A Schur complement for the Bose–Hubbard model on the complete graph of five sites

The bonds ⟨ij⟩ are 1–2, 1–3, 1–4, 1–5, 2–3, 2–4, 2–5, 3–4, 3–5, 4–5. N bosons have H = −Σ t(bᵢ†bⱼ + bⱼ†bᵢ) + Σ U nᵢ(nᵢ − 1)/2. Enclose the lowest eigenvalue E₀ for
  (a) N = 5; t = 1; U = 12
  (b) N = 5; t = 1; U = 3
  (c) N = 5; t = 1; U = 2

Bounds, including intermediate ones, are rounded outwards (lower ones down, upper ones up). Percentages come from the rounded numbers as printed.

(a) Use the symmetric wavefunction ψ of the N positions, labelled by the sites' occupations. A hop from a site with n bosons then carries a factor n. No off-diagonal element is positive, so by Perron–Frobenius some ground state is nonnegative and has every symmetry. Up to the site permutations (1 2 3 4 5) and (1 2), the amplitudes (with their weights) are ψ₁ on 50000 (5), ψ₂ on 41000 (100), ψ₃ on 32000 (200), ψ₄ on 31100 (600), ψ₅ on 22100 (900), ψ₆ on 21110 (1200), ψ₇ on 11111 (120). The weight w counts the configurations that share an amplitude, times N!/Π nᵢ!. H is symmetric for the squared norm Σ wψ², and ⟨H⟩ = Σ wψ(Hψ)/Σ wψ². On the amplitudes, H acts as
  (Hψ)₁ = 120ψ₁ − 20ψ₂
  (Hψ)₂ = −ψ₁ + 69ψ₂ − 4ψ₃ − 12ψ₄
  (Hψ)₃ = −2ψ₂ + 45ψ₃ − 6ψ₄ − 9ψ₅
  (Hψ)₄ = −2ψ₂ − 2ψ₃ + 32ψ₄ − 6ψ₅ − 6ψ₆
  (Hψ)₅ = −2ψ₃ − 4ψ₄ + 18ψ₅ − 8ψ₆
  (Hψ)₆ = −3ψ₄ − 6ψ₅ + 3ψ₆ − 2ψ₇
  (Hψ)₇ = −20ψ₆

Single out ψ₇, which has the lowest diagonal entry. Call its index a, and write Hₐₖ for the coefficient of ψₖ in (Hψ)ₐ. The block Q of the other amplitudes has no positive off-diagonal element. So for any positive vector u, it exceeds the diagonal matrix of the ratios dₖ = (Qu)ₖ/uₖ by a sum of squares. Eliminating those amplitudes then proves H ≥ E, if E is below every dₖ and Σₖ HₐₖHₖₐ/(dₖ − E) ≤ Hₐₐ − E. With u = (1, …, 1) the ratios are 100, 52, 28, 16, 4, −6, and E = −10.08 passes:
  40/(−6 + 10.08) ≤ 9.8040 ≤ 10.08.

With u = (1, 1, 1, 2, 2, 4) the ratios are 100, 40, 13, 12, −3, −3/2, and E = −7.18 passes:
  40/(−3/2 + 7.18) ≤ 7.0423 ≤ 7.18.

For an upper bound, ψ = (0, 0, 1, 2, 3, 8, 25) has Hψ = (0, −28, 6, −4, −20, −50, −160) and ⟨H⟩ = (1200 − 4800 − 54000 − 480000 − 480000)/(200 + 2400 + 8100 + 76800 + 75000) ≤ −6.2621. Second-order perturbation theory, Hₐₐ − Σₖ HₐₖHₖₐ/(Hₖₖ − Hₐₐ), gives −40/3 ≈ −13.333, provably too low.

Hence −7.18 ≤ E₀ ≤ −6.2621, a gap of 15% of the trial energy's depth below the best unsymmetrized configuration (at 0). Numerically (uncertified) E₀ ≈ −6.2796, so the lower bound has 98% of the slack.

(b) Now
  (Hψ)₁ = 30ψ₁ − 20ψ₂
  (Hψ)₂ = −ψ₁ + 15ψ₂ − 4ψ₃ − 12ψ₄
  (Hψ)₃ = −2ψ₂ + 9ψ₃ − 6ψ₄ − 9ψ₅
  (Hψ)₄ = −2ψ₂ − 2ψ₃ + 5ψ₄ − 6ψ₅ − 6ψ₆
  (Hψ)₅ = −2ψ₃ − 4ψ₄ − 8ψ₆
  (Hψ)₆ = −3ψ₄ − 6ψ₅ − 6ψ₆ − 2ψ₇
  (Hψ)₇ = −20ψ₆

Single out ψ₆. With u = (1, …, 1) the ratios are 10, −2, −8, −5, −6, 0, and E = −15.42 passes:
  18/(−5 + 15.42) + 48/(−6 + 15.42) + 40/(0 + 15.42) ≤ 9.4171 ≤ −6 + 15.42 = 9.42.

With u = (2, 3, 4, 5, 6, 11) the ratios are 0, −11, −27/2, −5, −14/3, 0, and E = −15.07 passes:
  18/(−5 + 15.07) + 48/(−14/3 + 15.07) + 40/(0 + 15.07) ≤ 9.0557 ≤ −6 + 15.07 = 9.07.

For an upper bound, ψ = (1, 2, 3, 4, 5, 7, 9) has Hψ = (−10, −31, −46, −62, −78, −102, −140) and ⟨H⟩ = (−50 − 6200 − 27600 − 148800 − 351000 − 856800 − 151200)/(5 + 400 + 1800 + 9600 + 22500 + 58800 + 9720) ≤ −14.9929. Second-order perturbation theory gives −6 − 18/11 − 8 − 20/3 ≈ −22.303, provably too low.

Hence −15.07 ≤ E₀ ≤ −14.9929, a gap of 0.51% of the trial energy's depth below the best unsymmetrized configuration (at 0). Numerically E₀ ≈ −15.0054, so the lower bound has 84% of the slack.

(c) Now
  (Hψ)₁ = 20ψ₁ − 20ψ₂
  (Hψ)₂ = −ψ₁ + 9ψ₂ − 4ψ₃ − 12ψ₄
  (Hψ)₃ = −2ψ₂ + 5ψ₃ − 6ψ₄ − 9ψ₅
  (Hψ)₄ = −2ψ₂ − 2ψ₃ + 2ψ₄ − 6ψ₅ − 6ψ₆
  (Hψ)₅ = −2ψ₃ − 4ψ₄ − 2ψ₅ − 8ψ₆
  (Hψ)₆ = −3ψ₄ − 6ψ₅ − 7ψ₆ − 2ψ₇
  (Hψ)₇ = −20ψ₆

Single out ψ₆. With u = (1, …, 1) the ratios are 0, −8, −12, −8, −8, 0, and E = −16.85 passes:
  18/(−8 + 16.85) + 48/(−8 + 16.85) + 40/(0 + 16.85) ≤ 9.8316 ≤ −7 + 16.85 = 9.85.

With u = (3, 4, 5, 6, 7, 10) the ratios are −20/3, −59/4, −82/5, −8, −48/7, 0, and E = −16.52 passes:
  18/(−8 + 16.52) + 48/(−48/7 + 16.52) + 40/(0 + 16.52) ≤ 9.5015 ≤ −7 + 16.52 = 9.52.

For an upper bound, ψ = (2, 3, 4, 5, 6, 7, 8) has Hψ = (−20, −51, −70, −82, −96, −116, −140) and ⟨H⟩ = (−200 − 15300 − 56000 − 246000 − 518400 − 974400 − 134400)/(20 + 900 + 3200 + 15000 + 32400 + 58800 + 7680) ≤ −16.4805. Second-order perturbation theory gives −7 − 2 − 48/5 − 40/7 ≈ −24.314, provably too low.

Hence −16.52 ≤ E₀ ≤ −16.4805, a gap of 0.24% of the trial energy's depth below the best unsymmetrized configuration (at 0). Numerically E₀ ≈ −16.4903, so the lower bound has 75% of the slack.